A two-dimensional donor in a disc with a magnetic field and a flux line: local-energy bounds

In effective atomic units, H = ½(−i∇ + A)² − 1/r acts in the 2D continuum region r < 5, with ψ = 0 at r = 5. The vector potential A_φ = 0.05r + (1/3)/r describes a uniform field B = 0.1 and a line of 1/3 flux quanta at the centre. States go as e^(imφ). The wave function is regular at r = 0. Bound E, the lowest level with m = −2, from both sides. Levels are counted within that sector.

Bounds, including intermediate ones, are rounded outwards (lower ones down, upper ones up). Gaps and shortfalls come from the printed numbers.

Here ½(m/r + A_φ)² = (25/18)/r² − 1/12 + 0.00125r², so the kinetic energy has angular momentum 5/3. The terms −1/12 + 0.00125r² are at least −1/12. Removing the wall at r = 5 lowers every level, to the Coulomb level n = 5/3 + 1/2 = 13/6, so E ≥ −1²/(2·(13/6)²) − 1/12 ≥ −0.1899. A share 0.49 of the kinetic energy holds −1/r above its level n = 13/6, −(18/169)/0.49. The other 0.51 sees the empty cavity, whose lowest level exceeds 0.4435, so E ≥ 0.51·0.4435 − (18/169)/0.49 − 1/12 ≥ −0.07452. The tangent 1/r ≤ (319/288)/r² + 72/319 turns the empty cavity's Bessel order 5/3 into 3/4. That function's first positive zero exceeds 3.491, so E ≥ 3.491²/50 − 72/319 − 1/12 ≥ −0.06530.

Put r = 5x and write the radial function as r^(5/3) f(x). On 0 < x < 1,
  Hf = [−48x f″ − 208f′ − (480 + 200x − 75x³)f]/(2400x).
The boundary condition is f(1) = 0. If f > 0 inside, E lies between the extremes of the local energy e = Hf/f (Barta). For e to stay finite, f needs f′(0) = −(30/13)f(0) (the cusp) and f″(1) = −(13/3)f′(1).

For f = a₀ + a₁x + a₂x² + a₃x³ that means 30a₀ + 13a₁ = 0, a₀ + a₁ + a₂ + a₃ = 0 and 13a₁ + 32a₂ + 57a₃ = 0, so f = 325 − 750x + 579x² − 154x³ = (1 − x)(325 − 425x + 154x²). Then e = (−1448 + 11080x − 6425x² − 31875x³ + 11550x⁴)/(780000 − 1020000x + 369600x²), which is least at x = 1 and greatest near x = 0.31, so −0.133 ≤ E ≤ 0.002.

Degree 4 allows:
  f = (1 − x)(65 − 85x + 37x² − 5x³) = 65 − 150x + 122x² − 42x³ + 5x⁴,
  f′ = −150 + 244x − 126x² + 20x³,
  f″ = 244 − 252x + 60x²,
  2400x·Hf = −3464x + 9744x² − 6405x³ − 5250x⁴ + 8150x⁵ − 3150x⁶ + 375x⁷,
  e = (−3464 + 6280x − 125x² − 5375x³ + 2775x⁴ − 375x⁵)/(156000 − 204000x + 88800x² − 12000x³).
Expand both polynomials in x^j(1 − x)^(5 − j):
j | numerator | denominator | ratio
0 | −3464 | 156000 | −0.0222
1 | −11040 | 576000 | −0.0192
2 | −9645 | 832800 | −0.0116
3 | −2710 | 590400 | −0.0046
4 | −550 | 206400 | −0.0027
5 | −284 | 28800 | −0.0099
The denominators are positive, so f has no other zero and e is a weighted mean of the ratios. Rows 0 and 4, rounded outwards, prove −0.0223 ≤ E ≤ −0.0026.

Degree 5 does better:
  f = (1 − x)(364 − 476x + 190x² − x³ − 11x⁴) = 364 − 840x + 666x² − 191x³ − 10x⁴ + 11x⁵,
  f′ = −840 + 1332x − 573x² − 40x³ + 55x⁴,
  f″ = 1332 − 1146x − 120x² + 220x³,
  2400x·Hf = −10592x + 22512x² − 140x³ − 42000x⁴ + 46670x⁵ − 16525x⁶ − 750x⁷ + 825x⁸,
  e = (−10592 + 11920x + 11780x² − 30220x³ + 16450x⁴ − 75x⁵ − 825x⁶)/(873600 − 1142400x + 456000x² − 2400x³ − 26400x⁴).
Expand both polynomials in x^j(1 − x)^(6 − j):
j | numerator | denominator | ratio
0 | −10592 | 873600 | −0.01212
1 | −51632 | 4099200 | −0.01260
2 | −87500 | 7848000 | −0.01115
3 | −75740 | 7869600 | −0.00962
4 | −43210 | 4382400 | −0.00986
5 | −14667 | 1293600 | −0.01134
6 | −1562 | 158400 | −0.00986
Rows 1 and 3 prove −0.01260 ≤ E ≤ −0.00962. Subdivision sharpens that to −0.01221 ≤ E ≤ −0.00986, with e least near x = 0.07.

The next level in the sector is Δ ≈ 0.735 higher. Polynomials fitted to flatten e about a numerical solution's energy, checked exactly, give:
degree | lower | upper | gap/Δ | seconds
5 | −0.01126 | −0.01029 | 0.0013 | 0.006
7 | −0.010786 | −0.010733 | 7.2e-5 | 0.01
9 | −0.01075845 | −0.01075801 | 6.0e-7 | 0.01

At E ≈ −0.010758 the eigenfunction's series begins 1 − 2.31x + 1.82x² − 0.519x³ + 0.00460x⁴ − 0.0425x⁵, and f/364 begins 1 − 2.31x + 1.83x² − 0.525x³ − 0.0275x⁴ + 0.0302x⁵. The printed f of degree 5 has ⟨r⟩ ≈ 2.741, against 2.740 for the eigenfunction (both uncertified). Its bounds are 0.0032 Δ apart, while its mean energy is only 3.4e-7 Δ above E (from unrounded values). The comparison bounds fall short of the best upper bound by 0.24 Δ (free atom), 0.087 Δ (shared kinetic energy) and 0.074 Δ (inverse-square tangent).

The sector's lowest level of H + g/r is concave in g, with slope ⟨1/r⟩. Local-energy bounds put it above 0.02983 at g = 0.1, above −0.05199 at g = −0.1 and below −0.01075 at g = 0. The two chords give 0.4058 ≤ ⟨1/r⟩ ≤ 0.4124.